Sturmian bounds for H₆⁵⁺ as a piece of the body-centred cubic lattice

Nuclei 1–6, each of charge 1, are fixed at (0,1,1), (1,0,0), (1,2,2), (2,1,1), (3,0,2) and (3,2,2), in units of 2.5/√3. An electron in ℝ³, at distances r₁, …, r₆ from them, has H = −½Δ − 1/r₁ − … − 1/r₆ in atomic units. We enclose its ground energy E.

Bounds are rounded outwards (lower ones down, upper ones up), and the ratios Mv/v up for E's lower bound and down for its upper one. Gaps and percentages of −E come from the printed bounds.

The point group is C₁, and no two sites are equivalent. The table gives the distances Rᵢⱼ, the potential of the other charges Zⱼ, and ⟨H⟩ (rounded up) in each nucleus's own 1s orbital. Distances, overlaps and matrices are shown rounded, but used unrounded.
site | to 1 | to 2 | to 3 | to 4 | to 5 | to 6 | Σ Zⱼ/Rᵢⱼ | 1s energy
1 | 0 | 2.5 | 2.5 | 2.89 | 4.79 | 4.79 | 1.56 | −2.04
2 | 2.5 | 0 | 4.08 | 2.5 | 4.08 | 5 | 1.49 | −1.97
3 | 2.5 | 4.08 | 0 | 2.5 | 4.08 | 2.89 | 1.64 | −2.11
4 | 2.89 | 2.5 | 2.5 | 0 | 2.5 | 2.5 | 1.95 | −2.40
5 | 4.79 | 4.08 | 4.08 | 2.5 | 0 | 2.89 | 1.45 | −1.93
6 | 4.79 | 5 | 2.89 | 2.5 | 2.89 | 0 | 1.50 | −1.98
Site 4 gives E ≤ −2.40, and merging all 6 units of charge gives E ≥ −18.

In the inner product of −½Δ + k²/2, k/rᵢ = Σₙ Pᵢₙ/n, where Pᵢₙ projects on the n² Sturmians of shell n about site i (hydrogen orbitals, all with exponent k). So H ≥ −k²/2 exactly when K = Σ ZᵢPᵢₙ/n is at most k (Birman–Schwinger). Past shell N, replacing 1/n by 1/(N+1) raises K and gives a lower bound on E, while replacing it by 0 gives an upper bound. As Σₙ Pᵢₙ = 1, either leaves a finite matrix.

For N = 1, K ≤ 3 + ½Σ ZᵢPᵢ₁, and that sum's nonzero eigenvalues are those of Mᵢⱼ = S(Rᵢⱼ)Zⱼ, with the overlap S(R) = (1+kR)e^(−kR). For a positive v, the top one lies between the least and greatest (Mv)ᵢ/vᵢ (Collatz–Wielandt). At k = 3.55, S(2.5) = 0.0014 and the rest are under 0.0005. With v = 1 the greatest ratio is 1.006. So K ≤ 3 + 1.006/2 ≤ 3.55, and E ≥ −6.30125.
For the upper bound, K ≥ Σ ZᵢPᵢ₁. At k = 1.4, S(2.5) = 0.136, S(2.89) = 0.089, S(4.08) = 0.022, S(4.79) = 0.0095 and S(5) = 0.0073. Here are M and a v:
M | 1 | 2 | 3 | 4 | 5 | 6 | v | Mv/v
1 | 1 | 0.136 | 0.136 | 0.089 | 0.009 | 0.009 | 7 | 1.447
2 | 0.136 | 1 | 0.022 | 0.136 | 0.022 | 0.007 | 7 | 1.400
3 | 0.136 | 0.022 | 1 | 0.136 | 0.022 | 0.089 | 8 | 1.419
4 | 0.089 | 0.136 | 0.136 | 1 | 0.136 | 0.136 | 11 | 1.402
5 | 0.009 | 0.022 | 0.022 | 0.136 | 1 | 0.089 | 6 | 1.418
6 | 0.009 | 0.007 | 0.089 | 0.136 | 0.089 | 1 | 7 | 1.407
So K reaches 1.400 ≥ 1.4, and E ≤ −0.98.

More shells, with k tuned, give these bounds in interval arithmetic.
N | functions | tail 6/(N+1) | lower | upper | gap/(−E) | time
1 | 6 | 3 | −6.14 | −0.99 | 206% | 40 ms
2 | 30 | 2 | −3.62 | −1.44 | 87% | 40 ms
3 | 84 | 3/2 | −2.79 | −1.90 | 36% | 30 ms
4 | 180 | 6/5 | −2.60 | −2.25 | 14% | 70 ms
6 | 546 | 6/7 | −2.530 | −2.481 | 2.0% | 0.4 s
8 | 1224 | 2/3 | −2.519 | −2.498 | 0.84% | 2.8 s
9 | 1710 | 3/5 | −2.517 | −2.502 | 0.60% | 5.7 s
From N = 6 to 9 the gap falls like N^−2.9. The upper bound passes site 4's −2.40 by N = 6. An uncertified Ritz calculation in 294 Gaussians gives −2.511.

A cut only misprices the weight beyond it. Here, uncertified, are the N = 9 trial state's weights ⟨Pᵢₙ⟩ in percent, the Gaussians' ⟨1/rᵢ⟩ = −∂E/∂Zᵢ, and the same derivative of the N = 2 lower bound.
site | n=1 | 2 | 3 | 4 | 5 | 6 | n>6 | ⟨1/rᵢ⟩ | at N=2
1 | 4.5 | 11.2 | 23.5 | 30.0 | 19.5 | 6.5 | 4.8 | 0.420 | 1.11
2 | 3.2 | 9.5 | 23.1 | 31.8 | 21.4 | 6.7 | 4.3 | 0.399 | 1.08
3 | 8.9 | 18.1 | 29.8 | 27.9 | 10.7 | 1.7 | 2.9 | 0.510 | 1.17
4 | 43.0 | 33.9 | 15.7 | 5.2 | 1.1 | 0.3 | 0.8 | 0.912 | 1.49
5 | 2.5 | 8.5 | 22.7 | 33.3 | 22.1 | 6.2 | 4.7 | 0.387 | 0.980
6 | 3.8 | 11.1 | 25.5 | 32.0 | 18.0 | 5.1 | 4.5 | 0.417 | 1.03
So ⟨−½Δ⟩ ≈ −2.511 + 0.420 + 0.399 + 0.510 + 0.912 + 0.387 + 0.417 ≈ 0.53. Cutting only some sites from 6 shells to 2 drops the lower bound from −2.530 to −2.669 for {5} (5.6% of −E), −2.665 for {2} (5.4%), −2.663 for {1} (5.3%), −2.657 for {6} (5.1%), −2.621 for {3} (3.6%) and −2.554 for {4} (0.96%).

Changing the charge of {1}, at N = 6:
charge | E
0.25 | [−2.253, −2.212]
0.5 | [−2.339, −2.297]
0.75 | [−2.431, −2.386]
1 | [−2.530, −2.481]
1.25 | [−2.658, −2.588]
1.5 | [−2.92, −2.71]
E is concave in it, with slope −⟨1/r₁⟩. So the chords from 1 to 0.25 and 1.25 prove 0.30 ≤ ⟨1/r₁⟩ ≤ 0.708.